Lattice gas on the body-centred tetragonal lattice, with a hard core, V₄ and V₅

The infinite body-centred tetragonal lattice consists of the integer points (x, y, z) with all three coordinates even or all odd, with metric R² = x² + y² + 3z². Each site has an occupation n = 0 or 1, and H = Σ V nᵢnⱼ, counting each pair once, with couplings labelled by symmetry class. No two particles may form a pair of class 1, 2 or 3.

class | R² | example | pairs per site
1 | 4 | (0,0,0) to (2,0,0) | 2
2 | 5 | (0,0,0) to (1,1,1) | 4
3 | 8 | (0,0,0) to (2,2,0) | 2
4 | 12 | (0,0,0) to (0,0,2) | 1
5 | 13 | (0,0,0) to (3,1,1) | 8

Bound the least energy per site E₀ at each density θ from 0 to close packing, for (V₄, V₅) = (20, 3), (−2, 1) and (10, −7).

With spatial averages θ = ⟨n⟩ and P = ⟨nᵢnⱼ⟩, the energy per site is E = V₄P₄ + 8V₅P₅. An inequality that holds in every state of a small cluster can be averaged over all the cluster's symmetry images. That makes it a linear constraint on these moments in any configuration, periodic or not. Below, a, b, c, … are the values on a cluster's sites, in order, and brackets give the classes of their pairs. Coexisting domains of two structures attain the chord between their points (θ, E). Kanamori's method proves a chord to be E₀ by writing E minus the chord as a sum of nonnegative terms.

For (20, 3), E = 20P₄ + 24P₅. A search of periodic cells suggests these structures, with moments (θ, P₄, P₅):
I: the empty lattice; (0, 0, 0); E = 0
II: particles only at (0,0,0), with periods (4,0,0), (0,4,0), (2,2,2) (8-site cell, space group I4/mmm); (1/8, 0, 0); E = 0
III: particles only where 3x + 2y + 3z ≡ 0 mod 12 (6-site cell, space group C2/m); (1/6, 0, 1/24); E = 1
IV: particles only where 2x + y ≡ 0 mod 5 (5-site cell, space group I4/m); (1/5, 1/5, 1/10); E = 32/5

Chord I–II is exact, as E = 20P₄ + 24P₅ ≥ 0.
On the 12-site cluster a (0,−2,0), b (2,−2,0), c (0,0,0), d (2,0,0), e (0,2,0), f (2,2,0), g (−1,−1,1), k (1,−1,1), l (3,−1,1), m (−1,1,1), o (1,1,1), p (3,1,1), add these lines, whose means follow the arrows:
  −(a + b + e + f + g + l + m + p) − 2(c + d + k + o) → −16θ
  al + am + ao + bg + bo + bp + cl + cp + dg + dm + eg + ek + ep + fk + fl + fm → 16P₅
Over 59 allowed states the least sum is −2, so L₁ = 1 − 8θ + 8P₅ ≥ 0.
Chord II–III is exact, as E − (24θ − 3) = 3L₁ + 20P₄ ≥ 0.
On the octahedron a (1,1,−1), b (0,0,0), c (2,0,0), d (0,2,0), e (2,2,0), f (1,1,1) [ab, ac, ad, ae, bc, bd, be, bf, cd, ce, cf, de, df, ef excluded; af in class 4], the integer N = a+b+c+d+e+f has ⟨N⟩ = 6θ and ⟨N²⟩ = 6θ + 2P₄, so (N−1)(N−2) ≥ 0 gives L₂ = 1 − 6θ + P₄ ≥ 0.
On a (0,0,0), b (2,0,0), c (0,2,0), d (2,2,0), e (1,−1,1), f (−1,1,1), g (1,1,1) [ab, ac, ad, ae, af, ag, bc, bd, be, bg, cd, cf, cg, dg, ef, eg, fg excluded; bf, ce, de, df in 5], N = a+b+c+d+e+f+g has ⟨N⟩ = 7θ and ⟨N²⟩ = 7θ + 8P₅, so (N−1)(N−2) ≥ 0 gives L₃ = 1 − 7θ + 4P₅ ≥ 0.
Chord III–IV is exact, as E − (162θ − 26) = 20L₂ + 6L₃ ≥ 0.
On (0,0,0), (0,0,2) [in class 4], L₄ = ⟨b(1−a)⟩ = θ − P₄ ≥ 0.
Also 1/5 − θ = (1/5)L₂ + (1/5)L₄, so IV is close-packed.

So at chemical potential μ the ground state has θ = 1/8 for 0 < μ < 24 and θ = 1/6 for 24 < μ < 162. A linear program at fixed θ also bounds E₀, starting from the range that the one-site moment leaves each term alone (Fréchet's inequalities). The table gives its bound at the θ of II, III and IV as larger clusters are admitted, and the worst gap there, relative to |E| = 32/5 of IV.

θ | 1/8 | 1/6 | 1/5 | gap
each term alone (Fréchet) | 0 | 0 | 0 | 100%
plus L on ≤ 6 sites | 0 | 0 | 4 | 38%
plus L on ≤ 7 sites | 0 | 1 | 32/5 | 0
plus L on ≤ 12 sites | 0 | 1 | 32/5 | 0

For (−2, 1), E = −2P₄ + 8P₅. The candidates are:
I: θ = 0, E = 0
V: particles only at (0,0,0), with periods (0,0,2), (4,0,0), (0,4,0) (8-site cell, space group P4/mmm); (1/8, 1/8, 0); E = −1/4
VI: particles only where 3x − y ≡ 0 mod 12 (6-site cell, space group C2/m); (1/6, 1/6, 1/24); E = 0
IV: θ = 1/5, E = 2/5

Chord I–V is exact, as E + 2θ = 2L₄ + 8P₅ ≥ 0.
Chord V–VI is exact, as E − (6θ − 1) = L₁ + 2L₄ ≥ 0.
Chord VI–IV is exact, as E − (12θ − 2) = 2L₃ + 2L₄ ≥ 0.
So θ = 1/8 for −2 < μ < 6 and θ = 1/6 for 6 < μ < 12. At θ = 1/5 the linear program's bound, with Fréchet's inequalities always kept, drops from 2/5 to 1/5 without L₃. No other single L matters there.

For (10, −7), E = 10P₄ − 56P₅. The candidates are:
I: θ = 0, E = 0
VII: particles only where x − 4y + z ≡ 0 mod 12 (6-site cell, space group P-1); (1/6, 0, 1/16); E = −7/2
IV: θ = 1/5, E = −18/5

On a (0,0,0), b (2,0,0), c (−1,−1,1), d (3,−1,1), e (−1,1,1), f (3,1,1), g (1,3,1), k (0,0,2), l (2,0,2), add:
  a + b + e + f + k + l → 6θ
  ak + bl → 2P₄
  −(ad + ag + bc + bg + cl + dk + gk + gl) − 2(af + be + el + fk) → −16P₅
  cg + dg − (cf + de) → 0, in a further class 7, with R² = 20
Over 47 allowed states the least sum is 0, so L₅ = 3θ + P₄ − 8P₅ ≥ 0.
Chord I–VII is exact, as E + 21θ = 7L₅ + 3P₄ ≥ 0.
Chord VII–IV is exact, as E − (−3θ − 3) = 3L₂ + 7L₅ ≥ 0.
So θ = 1/6 for −21 < μ < −3. At θ = 1/5 the linear program's bound drops from −18/5 to −46/5 without L₅. No other single L matters there.

The searches whose results were kept took 0.3 s, with candidate clusters and inequalities already listed.